14 particles with the Riesz repulsion 1/r⁶ in a periodic 3D cell

14 identical classical particles lie in a periodic cell of volume 14, which is a 1 : 1 : √2 box. They and their images interact by v(r) = 1/r⁶. Enclose e₀, the least value of the energy per particle e.

Bounds, including those on the frustration, are rounded outwards (lower ones down, upper ones up). Gaps come from the printed bounds.

The edges are 2.147, 2.147, 3.037, and the wave exp(2πik·x) with indices (n₁ n₂ n₃) has k² = q/9.221, where q = 2n₁² + 2n₂² + n₃². Take Ewald's split v = s + w with s = ∫ exp(−τr²) τ² dτ/Γ(3) over τ > π, and let a hat denote the Fourier transform. Then e = b + ½ Σ s(r) + ½ Σ m ŵ(k). The first sum is over a particle's partners and images, averaged over particles, and the second over k ≠ 0, with m = |Σ exp(2πik·x)|²/196. The constant is b = [ŵ(0) − w(0)]/2 = 2.58386. Both sums are nonnegative, so e₀ ≥ 2.58.

A Bravais lattice fits if its reciprocal basis has integer indices with determinant ±14. The best found are:
basis | q | first three r (partners) | ½ Σ s | ½ Σ m ŵ | e, at most
(2 −1 0) (1 0 3) (0 2 −2) | 10, 11, 12 | 1.051 (2), 1.063 (2), 1.106 (2) | 0.8088 | 0.3071 | 3.6998
(1 0 3) (1 −2 1) (2 0 −1) | 11, 11, 9 | 1.029 (2), 1.063 (2), 1.074 (2) | 0.9029 | 0.3343 | 3.822
(0 2 1) (2 0 −1) (1 0 3) | 9, 9, 11 | 0.97 (2), 1.029 (2), 1.074 (2) | 1.107 | 0.377 | 4.068
(2 0 −1) (1 −2 0) (1 0 3) | 9, 10, 11 | 0.933 (2), 1.074 (2), 1.117 (2) | 1.1654 | 0.3688 | 4.119
None of 304 numerical descents beats the first.

Following Delsarte and Yudin, move a function g(x) = Σ g_k cos(2πk·x)/14 from the first sum to the second. Both stay nonnegative if g lies below s summed over images and g_k ≥ −ŵ(k), and the bound rises by [g₀ − g(0)]/2. Linear programs find g, and Taylor bounds on boxes prove the inequality. Gaps are relative to the 1.12 between b and the upper bound. Unused waves have g_k = 0, so their ½ Σ m ŵ is dropped, which is listed for the best trial on the same scale. The relaxed (dual) optimum can give an unused wave an impossible m ≤ −0.002, and the first with k² < 5.5 is named.
q up to | waves | lower bound | gap | dropped | violated | seconds
3 | 14 | 2.716 | 88% | 27% | m(0 0 2) = −0.67 | 0.2
6 | 36 | 3.221 | 43% | 27% | m(1 1 2) = −0.18 | 0.3
11 | 90 | 3.425 | 25% | 8.1% | m(2 0 3) = −0.16 | 0.3
22 | 228 | 3.596 | 9.3% | under 0.1% | m(2 0 4) = −0.18 | 0.6
33 | 386 | 3.6173 | 7.4% | under 0.1% | m(1 1 6) = −0.024 | 1.8
45 | 656 | 3.6174 | 7.4% | under 0.1% | m(4 1 4) = −0.011 | 2.8
So 3.6174 ≤ e₀ ≤ 3.6998.

Some waves of the best certificate, with m averaged over those related by symmetry (uncertified; 0 means zero within the solvers' tolerance):
indices | number | q | k | ŵ | ŵ + g_k | m, relaxed | m, trial
(0 0 1) | 2 | 1 | 0.329 | 5.32 | 8.50 | 0 | 0
(1 0 0) | 4 | 2 | 0.466 | 3.11 | 5.21 | 0 | 0
(1 0 1) | 8 | 3 | 0.570 | 1.90 | 3.19 | 0 | 0
(0 0 2) | 2 | 4 | 0.659 | 1.19 | 2.00 | 0 | 0
(1 1 0) | 4 | 4 | 0.659 | 1.19 | 1.96 | 0 | 0
(1 1 1) | 8 | 5 | 0.736 | 0.760 | 1.17 | 0 | 0
(1 0 2) | 8 | 6 | 0.807 | 0.491 | 0.667 | 0 | 0
(1 1 2) | 8 | 8 | 0.931 | 0.210 | 0.195 | 0 | 0
(2 0 0) | 4 | 8 | 0.931 | 0.210 | 0.155 | 0 | 0
(0 0 3) | 2 | 9 | 0.988 | 0.139 | 0.026 | 0 | 0
(2 0 1) | 8 | 9 | 0.988 | 0.139 | 0.077 | 0 | 0
(2 1 0) | 8 | 10 | 1.041 | 0.0925 | 0 | 0.088 | 0.25
(1 0 3) | 8 | 11 | 1.092 | 0.0618 | 0 | 0.22 | 0.25
(2 1 1) | 16 | 11 | 1.092 | 0.0618 | 0 | 0.18 | 0.13
(2 0 2) | 8 | 12 | 1.141 | 0.0415 | 0 | 0.48 | 0.25
(1 1 3) | 8 | 13 | 1.187 | 0.0279 | 0 | 0.15 | 0.25
(2 1 2) | 16 | 14 | 1.232 | 0.0188 | 0 | 0.063 | 0.13
(0 0 4) | 2 | 16 | 1.317 | 0.00866 | 0 | 0.21 | 0
(2 2 0) | 4 | 16 | 1.317 | 0.00866 | 0 | 0.37 | 0
(3 1 1) | 16 | 21 | 1.509 | 0.00128 | 0.0017 | 0 | 0.25
Over all waves, and from unrounded values, the trial's ½ Σ (ŵ + g_k) m is 4% of the gap, with 4% from (3 1 1), and its pairs' s − g is the rest.

The infinite fcc crystal has e = 3.6135. This cell provably frustrates it, by between 0.0039 and 0.087 per particle.